Bounds on the spread of a π₂ hole in maleimide

Maleimide, C₄H₃NO₂, is the planar ring NH–C(O)–CH–CH–C(O), numbered 1 to 5 in that order, with O6 on C2 and O7 on C5. The ring atoms lie on a circle in the yz plane, with z pointing from its centre to N1 and numbers increasing from +z towards +y, and outside bonds are radial. Its bonds, and their symmetric copies, are N1–C2 = 1.40, C2–C3 = 1.50, C3–C4 = 1.35, C2–O6 = 1.21, N–H = 1.01 and C–H = 1.09 Å. Ĥ is the Coulomb Hamiltonian of 8 π electrons (42 more are frozen) in 7 orbitals: π₁² π₂² π₃² π₄² of Hartree–Fock (RHF) in cc-pVDZ, and the 3 virtual π combinations closest to the STO-3G space. Its rounded integrals define a finite-basis problem, not the continuum one. Energies are in eV, with totals counted from E(RHF) = −357.433 Eh. The Fock levels are π₁ −17.52 (30% on N1), π₂ −14.99 (31% each on O6 and O7), π₃ −11.78 (54% on N1), π₄ −11.47 (42% each on C3 and C4), π₅ 3.01 (21% each on C3 and C4), π₆ 8.51 (30% each on C2 and C5) and π₇ 9.26 (28% each on C3 and C4). Percentages are uncertified weights of orbitals on atoms and, below, of vectors in excitations i → a of the RHF determinant (only the largest are listed).

ψ is the lowest of 254 ¹A₁ states (in C₂v). An electron is suddenly removed from π₂. Bound the probability F(t) that the ion is left less than t above ψ, from k Lanczos steps on the normalized hole state. Their diagonal and off-diagonal elements a_k and b_k are fixed by its first 2k energy moments (ψ comes from an untimed, verified diagonalization). Bounds are rounded outwards. Widths are taken from the printed bounds; other table entries, intermediate steps and diagnostics use unrounded values.

The π₂ spin orbital has occupation 0.9759, and its hole spreads over 392 ²A₂ states with mean a₁ = 15.653, against Koopmans' 14.99. The variance, b₁² = 4.296², is 14% π₁ π₃ → π₅, 14% π₃² → π₅ and 12% π₂ π₃ → π₆. By Cantelli, F(8) ≤ 4.296²/(4.296² + 7.653²) ≈ 0.240 and F(32) ≥ 16.347²/(4.296² + 16.347²) ≈ 0.935.

With a₂ = 24.547 and b₂ = 5.999, the orthonormal polynomials at t = 20 are p₁ = 4.347/4.296 = 1.0119 and p₂ = (−4.547×1.0119 − 4.296)/5.999 = −1.4831. So a line at 20 can hold at most 1/(1 + 1.0119² + 1.4831²) ≈ 0.237. It does so when the Lanczos matrix is extended to 3×3 with the diagonal element 20 − 5.999×1.0119/(−1.4831) ≈ 24.1, which gives the rounded weights 0.7205 at 13.3, 0.2368 at 20 and 0.0428 at 31. By the Chebyshev–Markov–Stieltjes inequalities, its weight below t, without and with that line, encloses the true one: F(20) is in [0.720, 0.958]. No gap is needed.

The chain goes on with (a, b) = (29.6, 10.0), (40.0, 12.7), …, and 32 steps take 6 ms. The table bounds F(t), and its last row the most that any cell of a fine partition of the energy axis can hold:
t | k = 1 | k = 2 | k = 4 | k = 8 | k = 16 | k = 32
8 | [0, 0.240] | [0, 0.046] | [0, 0.003] | [0, 0.001] | [0, 0.001] | [0, 0.001]
12 | [0, 0.581] | [0, 0.351] | [0, 0.107] | [0, 0.006] | [0, 0.001] | [0, 0.001]
14 | [0, 0.872] | [0, 0.870] | [0.155, 0.798] | [0.622, 0.729] | [0.706, 0.708] | [0.707, 0.708]
16 | [0.006, 1] | [0.332, 0.922] | [0.623, 0.833] | [0.702, 0.754] | [0.707, 0.723] | [0.707, 0.708]
18 | [0.229, 1] | [0.607, 0.939] | [0.701, 0.884] | [0.712, 0.858] | [0.744, 0.793] | [0.757, 0.759]
20 | [0.505, 1] | [0.720, 0.958] | [0.738, 0.944] | [0.779, 0.923] | [0.828, 0.901] | [0.865, 0.879]
24 | [0.790, 1] | [0.815, 0.996] | [0.861, 0.981] | [0.889, 0.966] | [0.910, 0.956] | [0.936, 0.950]
32 | [0.935, 1] | [0.968, 1] | [0.974, 1] | [0.983, 1] | [0.991, 0.999] | [0.994, 0.998]
any one line | ≤ 1 | ≤ 0.89 | ≤ 0.78 | ≤ 0.73 | ≤ 0.71 | ≤ 0.71

Diagonalization (uncertified) finds the main lines 0.71 at 13.34 (66% π₂ hole), 0.032 at 16.79 (40% π₃ π₄ → π₅), 0.095 at 19.02 (17% π₃ π₄ → π₅) and 0.039 at 23.27 (9.1% π₁² → π₅). By k = 32, at least 29% of the π₂ hole is provably outside its strongest line.

For each hole, the same bounds on F at a window's two ends bound the weight in it:
hole | occupation | a₁ | b₁ | k | heaviest Ritz line | window | weight in it
π₁ | 0.988 | 17.65 | 3.66 | 32 | 0.737 at 15.80 | 14 to 18 | [0.736, 0.737]
π₂ | 0.976 | 15.65 | 4.30 | 32 | 0.707 at 13.34 | 11 to 15 | [0.707, 0.708]
π₃ | 0.984 | 12.03 | 4.77 | 32 | 0.872 at 10.62 | 9 to 13 | [0.914, 0.915]
π₄ | 0.962 | 11.94 | 2.98 | 32 | 0.906 at 11.29 | 9 to 13 | [0.938, 0.939]